A bulk donor with Weyl spin–orbit coupling, in a Zeeman field

In effective atomic units, H = ½p² + 0.6σ·p − 0.05σ_z − 1/r, with Pauli matrices σ. Enclose E, the lowest level with J_z = L_z + σ_z/2 = −1/2, in the 3D continuum.

Bounds are rounded outwards (lower ones down, upper ones up), and each ε up to which W ≥ 0 is proved is rounded down. Gaps and percentages come from the printed numbers.

Without the attraction, H₀ has the lowest band ½p² − √((0.6p_x)² + (0.6p_y)² + (0.6p_z − 0.05)²). At its minimum the spin lies along the field, and the energy is E₀ = −0.6²/2 − 0.05 = −0.23.

Absorbing the coupling into a matrix gauge field costs at most (0.36 + 0.36 + 0.36)/2, so the diamagnetic inequality gives E ≥ −0.5 − 0.54 − 0.05 = −1.09. Giving 0.31p² to the attraction puts its lowest level in this sector, n = 1, at −0.5/0.62. Then the band of H₀ − 0.31p² starts at −0.6²/0.76 − 0.05 = −199/380. Together, E ≥ −1.3302. From above, the trial function e^(−λr) with nℓ, m, spin = 1s, 0, ↓ has ⟨H⟩ = 0.5λ² − λ + 0.05, and λ = 1 gives E ≤ −0.45.

To prove E ≥ ε, show that H − ε has no negative eigenvalue. For a share t of the kinetic energy, write H − ε = [t(p² + λ²)/2 − 1/r] + W. The bracket is diagonal in the Sturmians, which are Coulomb functions with the common exponent λ and ⟨1/r⟩ = 1, here times i^ℓ. Its entries are tλn − 1, with n = radial nodes + ℓ + 1, so only the first few are negative. If W ≥ 0, then W ≥ WP(PWP)⁻¹PW for any projector P (Aronszajn), and with P on a few Sturmians that leaves a finite matrix. For one function φ, with w = ⟨s, Wφ⟩ on each Sturmian s, the determinant changes sign, so that one negative eigenvalue is lifted, if ⟨φ, Wφ⟩ + Σw²/(tλn − 1) < 0. Sturmians left out of a table have w = 0.

Take t = 0.57, λ = 1.3 and ε = −0.963. Then the band of H₀ − 0.285p² starts at −0.6²/0.86 − 0.05 = −403/860. That is at least ε + tλ²/2 = −0.48135, so W ≥ 0. For the single Sturmian φ with nℓ, m, spin = 1s, 0, ↓,
  Wφ = [0.559/r + 0.118 + 0.6σ·p − 0.05σ_z]φ.
The table has each operator's element between s and φ at λ = 1. By scaling, w is their sum with the weights 0.118/1.3 ≈ 0.090769, 0.6 and −0.05/1.3 ≈ −0.038462, plus 0.559 for s = φ.
s (nℓ, m, spin) | overlap | σ·p | σ_z | w | tλn − 1 | w²/(tλn − 1)
1s, 0, ↓ | 1 | 0 | −1 | 0.68823 | −0.259 | −1.8288
2s, 0, ↓ | −√2/2 | 0 | √2/2 | −0.091380 | 0.482 | 0.017324
2p, 0, ↓ | 0 | −√2/2 | 0 | −0.42426 | 0.482 | 0.37344
2p, −1, ↑ | 0 | 1 | 0 | 0.60000 | 0.482 | 0.74689
The last column and ⟨φ, Wφ⟩ = 0.68823 add up to −0.0029 < 0. That lifts the bracket's only negative entry, so E ≥ −0.963.

A mixture φ = Σ c·s does better, at t = 0.52, λ = 1.3 and ε = −0.871. Then the band of H₀ − 0.26p² starts at −0.6²/0.96 − 0.05 = −0.425. That covers ε + tλ²/2 = −0.4316. With ⟨X⟩ for ⟨s, Xφ⟩ at λ = 1.3,
  w = ⟨s, Wφ⟩ = 0.624·n·c + 0.026⟨1⟩ + 0.6⟨σ·p⟩ − 0.05⟨σ_z⟩.
s (nℓ, m, spin) | c | ⟨1⟩ | ⟨σ·p⟩ | ⟨σ_z⟩ | w | tλn − 1 | w²/(tλn − 1)
1s, 0, ↓ | 15 | 11.54 | −8.828 | −11.54 | 4.940 | −0.324 | −75.32
2s, 0, ↓ | 0 | −7.217 | 0 | 7.217 | −0.5485 | 0.352 | 0.8547
2p, 0, ↓ | 4 | 6.1538 | −11.015 | −6.1538 | −1.149 | 0.352 | 3.751
2p, −1, ↑ | −6 | −9.2308 | 15.577 | −9.2308 | 2.080 | 0.352 | 12.29
3s, 0, ↓ | −1 | −2.308 | 5.097 | 2.308 | 1.011 | 1.028 | 0.9943
3p, 0, ↓ | 0 | −3.077 | 0 | 3.077 | −0.2339 | 1.028 | 0.053
3p, −1, ↑ | 0 | 4.615 | 0 | 4.615 | −0.1108 | 1.028 | 0.012
3d, 0, ↓ | 0 | 0 | 0.2802 | 0 | 0.1681 | 1.028 | 0.027
3d, −1, ↑ | 0 | 0 | −0.3431 | 0 | −0.2059 | 1.028 | 0.041
4s, 0, ↓ | 0 | 1.332 | 0 | −1.332 | 0.1012 | 1.704 | 0.0060
4p, 0, ↓ | 0 | 0 | 1.291 | 0 | 0.7746 | 1.704 | 0.35
4p, −1, ↑ | 0 | 0 | −1.826 | 0 | −1.096 | 1.704 | 0.7049
Here Σ cw = 56.01 and the last column sums to −56.24. Their total is negative, so E ≥ −0.871.

Now P takes all Sturmians with n ≤ N. The upper bound is Rayleigh–Ritz's in the same shells, with its own λ, and both are checked in interval arithmetic.
N | functions | λ | t | lower | upper | gap/binding | seconds, given λ
1 | 1 | 1.3 | 0.57 | −0.963 | −0.45 | 0.81 | 0.01
2 | 4 | 1.3 | 0.52 | −0.878 | −0.850 | 0.044 | 0.009
3 | 9 | 1.3 | 0.52 | −0.8660 | −0.8627 | 0.0052 | 0.01
5 | 25 | 1.3 | 0.52 | −0.8648338 | −0.864813 | 3.3e-5 | 0.01
7 | 49 | 1.3 | 0.52 | −0.86482714 | −0.86482703 | 1.7e-7 | 0.01
The binding energy obeys 0.63482703 ≤ E₀ − E ≤ 0.63482714, and relative gaps use its lower end. The earlier lower bounds fall short of the best upper one by 35% (diamagnetic inequality), 73% (shared kinetic energy), 15% (one-function projection) and 0.97% (mixture).

Perturbation theory from −1/2 adds 0.05 at first order, and −0.54 (ℓ = 1) at second order. Its total, −0.990, is below the best lower bound by 20% of the binding energy.

Keeping only the lowest angular momenta, at N = 5 and the same λ, with t searched afresh:
max ℓ | its weight in ψ at N = 7 (uncertified) | lower | upper
0 | 0.6827 | −0.951 | −0.44
1 | 0.3166 | −0.86496 | −0.86438
2 | 6.1e-4 | −0.8648338 | −0.864813
3 | 6.7e-7 | −0.8648338 | −0.864813

At N = 5 and λ = 1.3, a small t leaves more Sturmians with tλn < 1, and a large t makes W ≥ 0 fail sooner:
t | 1/(tλ) | W ≥ 0 is proved up to ε = | lower
0.05 | 15.4 | −0.2818 | none found
0.1 | 7.69 | −0.3345 | none found
0.3 | 2.56 | −0.5607 | −0.864866
0.52 | 1.48 | −0.8644 | −0.8648338
0.76 | 1.01 | −1.4422 | −1.443

The best Ritz function's moments (uncertified), with the first trial's in brackets, are ⟨1/r⟩ ≈ 1.11 (1.00), ⟨r⟩ ≈ 1.31 (1.50), ⟨σ·p⟩ ≈ −1.12 (0) and ⟨σ_z⟩ ≈ −0.533 (−1.00).

Other levels, bounded the same way:
sector | level | lower | upper | level − E ≥ | ≤
J_z = 1/2 | 1 | −0.92546 | −0.92543 | −0.06064 | −0.06060
J_z = 3/2 | 1 | −0.50456 | −0.50455 | 0.36026 | 0.36028
J_z = −3/2 | 1 | −0.47460 | −0.47459 | 0.39022 | 0.39024

Varying the Zeeman field:
Zeeman field | E₀ | binding at least | at most
0 | −0.18 | 0.71343 | 0.71345
0.025 | −0.205 | 0.67364 | 0.67367
0.05 | −0.23 | 0.63482 | 0.63483
0.1 | −0.28 | 0.56046 | 0.56050
0.2 | −0.38 | 0.42910 | 0.42911